Inner projections for a two-electron quantum dot

Two electrons in ℝ² have H = ½(p₁² + p₂² + r₁² + r₂²) + V in oscillator units, with V = 3/r at distance r. In effective atomic units that is ω = 1/9. E is the lowest level with relative angular momentum 4 (a singlet) and an unexcited centre of mass.

Bounds are rounded outwards (lower ones down, upper ones up); a tiny safety margin can shift even round values. Gaps come from the printed numbers.

Write the state as f(r) times the free r⁴ exp(−r²/4). On f, H = 6 + K + V, and means ⟨…⟩ have the weight r⁹ exp(−r²/2). Here Krᵏ = k rᵏ − k(k + 8) rᵏ⁻², so Kr = −9/r + r and Kr² = −20 + 2r². Its levels are 0, 2, 4, … ⟨Krᵏ⟩ = 0 and ⟨r⟩ = μ = (315/128)√(π/2) ≈ 3.084328 give ⟨r⁻¹⟩ = (1/9)μ, ⟨r²⟩ = 10, ⟨r³⟩ = 11μ, ⟨r⁴⟩ = 120 and ⟨r⁵⟩ = 143μ.

Schwarz's inequality gives V ≥ |g⟩⟨g|/⟨g²/V⟩ for any g. Choosing g = (K − ε)f makes this weaker repulsion solvable: it lifts as many of K's levels above ε as the quadratic form G = ⟨fg⟩ + ⟨g²/V⟩ has negative directions. Try f = 1 + (1/3)r, with Kf = −3/r + (1/3)r and 1/V = r/3:
⟨f²⟩ = ⟨1 + (2/3)r + (1/9)r²⟩ = 1 + (2/3)μ + 10/9 = 19/9 + (2/3)μ
⟨f Kf⟩ = ⟨−3/r − 1 + (1/3)r + (1/9)r²⟩ = −(1/3)μ − 1 + (1/3)μ + 10/9 = 1/9
⟨rf²⟩ = ⟨r + (2/3)r² + (1/9)r³⟩ = μ + 20/3 + (11/9)μ = 20/3 + (20/9)μ
⟨rf Kf⟩ = ⟨−3 − r + (1/3)r² + (1/9)r³⟩ = −3 − μ + 10/3 + (11/9)μ = 1/3 + (2/9)μ
⟨r(Kf)²⟩ = ⟨9/r − 2r + (1/9)r³⟩ = μ − 2μ + (11/9)μ = (2/9)μ.
So G ≈ 0.33957983 − 4.8464893ε + 4.5069095ε², negative from 0.075 to 1.000. Hence E − 6 ≥ 0.999. This f has the exact cusp, so (K + V)f = 1 + (1/3)r, with mean 1.00000 and variance 0. Temple's bound with the free level 2 is 1.000.

At ε = 0.999, one level must be lifted:
f = 1 + 0.33r − 0.000035r²
g ≈ −2.97/r − 0.9983 + 0.00033r − 0.000035035r² (used unrounded)
⟨fg⟩ ≈ ⟨−2.97/r − 1.9784 − 0.329005r + 0.000108806r² − 0.0000115731r³ + 1.22623×10⁻⁹r⁴⟩ ≈ −4.0103
⟨g²/V⟩ ≈ ⟨2.9403/r + 1.97663 + 0.331548r − 0.000150257r² + 0.0000233533r³ − 7.70770×10⁻⁹r⁴ + 4.09150×10⁻¹⁰r⁵⟩ ≈ 4.0062.
G ≈ −0.0041 < 0, so E − 6 ≥ 0.999. Bazley's projection on 1, 2, 4, 8 and 16 of K's eigenfunctions gives 0.972, 0.9961, 0.99957, 0.999965 and 0.9999977.

Building f from the first n of 1, r, r², …, with Rayleigh–Ritz in the same, encloses E − 6. Gaps are relative to V's shift of this level, about 1.00.
n | lower | upper | gap | time
2 | 0.99999999999 | 1.00000000001 | 2.0×10⁻⁹% | 5 ms
3 | 0.99999999999 | 1.00000000001 | 2.0×10⁻⁹% | 9 ms
But the first f has no variance and no node, so E = 7 exactly.